Enclosing the natural occupation numbers of benzothiazole

Benzothiazole, C₇H₅NS, has the SMILES c1ccc2scnc2c1, whose order numbers its heavy atoms. It is held planar, with these (y, z) in Å: C1 (−0.69, −1.81), C2 (0.72, −1.85), C3 (1.47, −0.67), C4 (0.79, 0.55), S5 (1.40, 2.15), C6 (−0.22, 2.75), N7 (−1.17, 1.87), C8 (−0.62, 0.59), C9 (−1.37, −0.60). Hydrogens lie on the outer bisectors, with C–H = 1.09 Å. Ĥ is the Coulomb Hamiltonian of 8 of its 10 valence π electrons (62 electrons in all are frozen) in 8 orbitals: π₂² π₃² π₄² π₅² of Hartree–Fock (RHF) in 6-31G, and the 4 virtual π combinations closest to the STO-3G space. Its rounded integrals define a finite-basis problem, not the continuum one. Energies are in mEh, with totals counted from E(RHF) = −719.768 Eh. The Fock levels are π₂ −479 (20% on C2), π₃ −424 (41% on S5), π₄ −332, π₅ −322, π₆ 165 (31% on C6), π₇ 217, π₈ 276 (28% on N7) and π₉ 445. Percentages are uncertified weights of orbitals on atoms and, below, of vectors in excitations i → a of the RHF determinant (only the largest are listed).

ψ is the lowest of 1764 ¹A′ states (in Cs), and n₁ ≥ … ≥ n₈ are the eigenvalues of its spin-summed one-electron density matrix. Given sharp floors L under its energy and β under the next level, bound them from the energies E and occupations of trial states φ: configuration interaction truncated by excitation rank. Bounds are rounded outwards. Widths are taken from the printed bounds; other table entries, intermediate steps and diagnostics use unrounded values.

As an exception, sums of occupations come from their rounded bounds. The margin (±) from Weyl's inequality is rounded up.

The second ¹A′ level (23% π₄ → π₆), rounded down, is β = 164. A verified Cholesky factorization of Ĥ − β plus a rank-one term proves that only ψ lies below it (this step needs the whole matrix, and is not timed below). A converged Temple bound gives L ≈ −73.40848. By Eckart, the angle between φ and ψ has sin²θ ≤ (E − L)/(β − L). Half of any orbital's occupation is a probability, sin²α, and no measurement separates two states by more than their angle, so α moves by at most θ. By min–max this holds for each n_k.

CISD lies 4.9145 above L, so θ ≤ arcsin √(4.9145/237.408) ≈ 0.1444. Its n₅ = 0.0630 has α = 0.1784, so ψ's lies between 2 sin²(0.1784 − θ) and 2 sin²(0.1784 + θ), in [0.002, 0.202]. Its n₄ = 1.9358 has α = 1.3907, so ψ's lies between 2 sin²(1.3907 − θ) and 2 sin²(1.3907 + θ), in [1.796, 1.998]. Weyl's inequality with the trace distance gives only n₅ = 0.0630 ± 0.288, which does not even prove it positive. The last column divides by the uncertified true n₅ = 0.0770.
φ | dimension | ms to find φ | E − L | θ ≤ | true θ (uncertified) | n₄ of φ | of ψ | n₅ of φ | of ψ | width/n₅
RHF | 1 | <0.1 | 73.4 | 0.590 | 0.32 | 2 | [1.381, 2] | 0 | [0, 0.619] | 8.0
CISD | 153 | 2 | 4.91 | 0.145 | 0.064 | 1.9358 | [1.796, 1.998] | 0.0630 | [0.002, 0.202] | 2.6
CISDT | 569 | 18 | 3.86 | 0.128 | 0.055 | 1.9327 | [1.811, 1.994] | 0.0659 | [0.005, 0.187] | 2.4
CISDTQ | 1195 | 180 | 0.0945 | 0.0200 | 0.0066 | 1.9219 | [1.905, 1.937] | 0.0766 | [0.062, 0.093] | 0.40
CISDTQ5 | 1611 | 400 | 0.0571 | 0.0156 | 0.0050 | 1.9218 | [1.909, 1.934] | 0.0767 | [0.065, 0.090] | 0.32
CISDTQ56 | 1747 | 520 | 0.000257 | 0.00105 | 0.00028 | 1.9215 | [1.9207, 1.9224] | 0.0770 | [0.0761, 0.0778] | 0.022

With CISDTQ56's θ ≤ 0.00105:
occupation | φ's natural orbital | in φ | α | in ψ
n₁ | 62% π₃ | 1.9869 | 1.4899 | [1.98659, 1.98727]
n₂ | 77% π₂ | 1.9597 | 1.4285 | [1.9591, 1.9604]
n₃ | 84% π₄ | 1.9321 | 1.3855 | [1.9313, 1.9329]
n₄ | 87% π₅ | 1.9215 | 1.3714 | [1.9207, 1.9224]
n₅ | 60% π₆ | 0.0770 | 0.1975 | [0.0761, 0.0778]
n₆ | 66% π₇ | 0.0659 | 0.1825 | [0.0651, 0.0667]
n₇ | 77% π₈ | 0.0382 | 0.1386 | [0.0375, 0.0388]
n₈ | 92% π₉ | 0.0187 | 0.0968 | [0.01828, 0.01909]

The weak occupations, from n₅ on, add up to [0.1969, 0.2024], while 8 less the others gives [0.1970, 0.2024]. Between 0.02 and 1.98, a common rule for choosing active orbitals, lie n₂ to n₇, and provably no others. Lowering L by 0.1 would widen n₅ to [0.061, 0.094], by 1 to [0.034, 0.135] and by 10 to [0, 0.304].